Five neutrons in the 0j15/2 shell with J = 0 and J = 2 pairing: bounds on the lowest I = 7/2 level

Five neutrons occupy one j = 15/2 orbit, a finite basis of 16 states. In MeV,
H = −n₀ − 0.25 n₂,
where n_J counts the pairs of angular momentum J = 0, 2, …, 14. Bound E, the lowest of the eight levels with total spin I = 7/2.

Bounds are rounded outwards (lower ones down, upper ones up), and the certificate's collected terms down. Gaps and percentages come from the printed numbers.

⟨H⟩ depends only on the mean n_J ≥ 0, so minimizing it under any conditions that every state obeys bounds E from below. There are 5·4/2 = 10 pairs, so E ≥ 10·(−1) = −10. Written as a sum over pairs, I² fixes X = 6 n₂ + 20 n₄ + 42 n₆ + 72 n₈ + 110 n₁₀ + 156 n₁₂ + 210 n₁₄ at I(I + 1) + 5·3·j(j + 1) = 63/4 + 3825/4 = 972. These sum rules give −5.38, at n₀ = 188/35 and n₁₄ = 162/35.

The square of the rank-k multipole operator (k = 2, …, 15) can't be negative. Recoupled into pairs, it is G_k = 5 + 2 Σ R_k(J) n_J ≥ 0, with R_k(J) = −16{15/2 15/2 J; 15/2 15/2 k} (a 6j symbol). With v particles unpaired (the seniority), the quasi-spin Casimir gives n₀ = (5 − v)(13 − v)/32. The levels divide into 1 with v = 3 and 7 with v = 5, so n₀ ≤ 5/8.

Of these 15 inequalities the minimum violates eight. Each step imposes the violated one that raises the bound most. Only the closest runners-up are named, and bounds come from the unrounded minima.
1. Imposing n₀ ≤ 5/8 gives E ≥ −1.85, at n₀ = 5/8, n₂ ≈ 4.89 and n₁₄ ≈ 4.49. In its place, G₁₅ (which was −5.7) would give −2.50, G₇ (which was −7.3) would give −2.97 and G₃ (which was −8.4) would give −3.11.
2. G₁₅ ≈ 5 − 2 n₀ − 1.3725 n₂ − 0.5635 n₄ − 0.1342 n₆ − 0.0175 n₈ − 0.0011 n₁₀ − 3×10⁻⁵ n₁₂ − 2×10⁻⁷ n₁₄ is −2.96 there. Imposing G₁₅ ≥ 0 gives E ≥ −1.31, at n₀ = 5/8, n₂ ≈ 2.73, n₁₀ ≈ 1.76 and n₁₂ ≈ 4.89. In its place, G₃ (which was −5.9) would give −1.37 and G₅ (which was −3.9) would give −1.69.
3. G₃ = 5 − (881790 n₀ + 642694 n₂ + 194470 n₄ − 236642 n₆ − 400722 n₈ − 164970 n₁₀ + 294294 n₁₂ + 248430 n₁₄)/440895 is −2.8 there. Imposing G₃ ≥ 0 gives E ≥ −1.31, at n₀ = 5/8, n₂ ≈ 2.73, n₁₀ ≈ 4.26, n₁₂ ≈ 0.252 and n₁₄ ≈ 2.13.
4. G₅ = 5 − (25194 n₀ + 9386 n₂ − 8758 n₄ − 7462 n₆ + 6738 n₈ + 4914 n₁₀ − 9438 n₁₂ + 11154 n₁₄)/12597 is −1.64 there. Imposing G₅ ≥ 0 gives E ≥ −1.26, at n₀ = 5/8, n₂ ≈ 2.524, n₈ ≈ 2.714, n₁₂ ≈ 1.985 and n₁₄ ≈ 2.151.
Now all 15 hold, and G₁₅ is no longer tight. For a certificate, subtract the conditions with rounded multipliers, collect terms, and give all 10 pairs the lowest coefficient:
H ≥ H − 0.659 (5/8 − n₀) − 0.0771 G₃ − 0.035 G₅ − 0.000912 (X − 972)
≥ −0.0860 − 0.1168 n₀ − 0.1171 n₂ − 0.0086 n₄ − 0.1005 n₆ − 0.1171 n₈ − 0.1156 n₁₀ − 0.1171 n₁₂ − 0.1171 n₁₄
≥ −0.0860 − 10·0.1171 ≥ −1.26.
Leaving out one group at a time, the linear program falls to −2.17 without seniority and to −1.85 without the odd-rank G_k, and can spare the even-rank G_k.

Trial states in this sector bound E from above. The one of seniority 3, with n_J ≈ 0.63, 0.33, 1.29, 0.73, 1.73, 2.41, 1.50, 1.38, gives E ≤ −0.70. One of greatest G₂, with n_J ≈ 0.05, 1.03, 2.17, 0.80, 1.35, 1.45, 0.55, 2.61, gives E ≤ −0.31. The best I = 7/2 vector in 178 determinants (40 ms), with n_J ≈ 0.60, 0.52, 0.97, 0.59, 1.67, 2.85, 1.82, 0.99, gives E ≤ −0.72. The best vector's excess of 0.54 MeV over −1.26 comes from the certificate's terms (multiplier times value in the unrounded state), led by 0.0771·3.75 for G₃ (54%), 0.1085·0.970 for n₄ (19%), 0.035·2.93 for G₅ (19%) and 0.659·0.0279 for (5/8 − n₀) (3%). The other 5% is rounding and smaller terms.

For O of the form a†a†a† (T1) or a†a†a (T2), the three-body terms of O†O + OO† ≥ 0 cancel, which leaves 40 matrix conditions on the n_J, of size ≤ 8. Step 4 violates 18, above all T2 at rank 9/2. That one implies −58 n₀ − 66 n₂ + 126 n₄ + 109 n₆ − 23 n₈ − n₁₀ + 85 n₁₂ − 36 n₁₄ ≥ 0, where step 4 has −174, and this cut alone gives −1.20. With all 40, a minimum (uncertified) has n_J ≈ 0.63, 1.99, 0.00, 0.65, 1.28, 1.79, 2.32, 1.34.
conditions | E ≥ | gap | time
sum rules | −5.38 | 879% | <1 ms
linear program | −1.26 | 102% | 1 ms
+ T1 | −1.26 | 102% | 30 ms
+ T2 | −1.13 | 77% | 80 ms
Gaps to the upper bound are shares of the 0.53 MeV of binding below −0.19, the mean energy of all states. So −1.13 ≤ E ≤ −0.72 MeV, with the lower bound from the T2 row, whose own certificate isn't printed.

Adding ⟨H⟩ ≤ −0.72 and extremizing each n_J encloses its mean in the true lowest state.
J | linear program | + T1, T2
0 | 0.00 to 0.63 | 0.09 to 0.63
2 | 0.38 to 3.38 | 0.38 to 2.49
4 | 0.00 to 4.17 | 0.00 to 3.07
6 | 0.00 to 4.86 | 0.00 to 3.56
8 | 0.00 to 6.10 | 0.00 to 4.60
10 | 0.00 to 7.85 | 0.00 to 5.62
12 | 0.00 to 5.48 | 0.00 to 4.79
14 | 0.00 to 4.01 | 0.00 to 3.43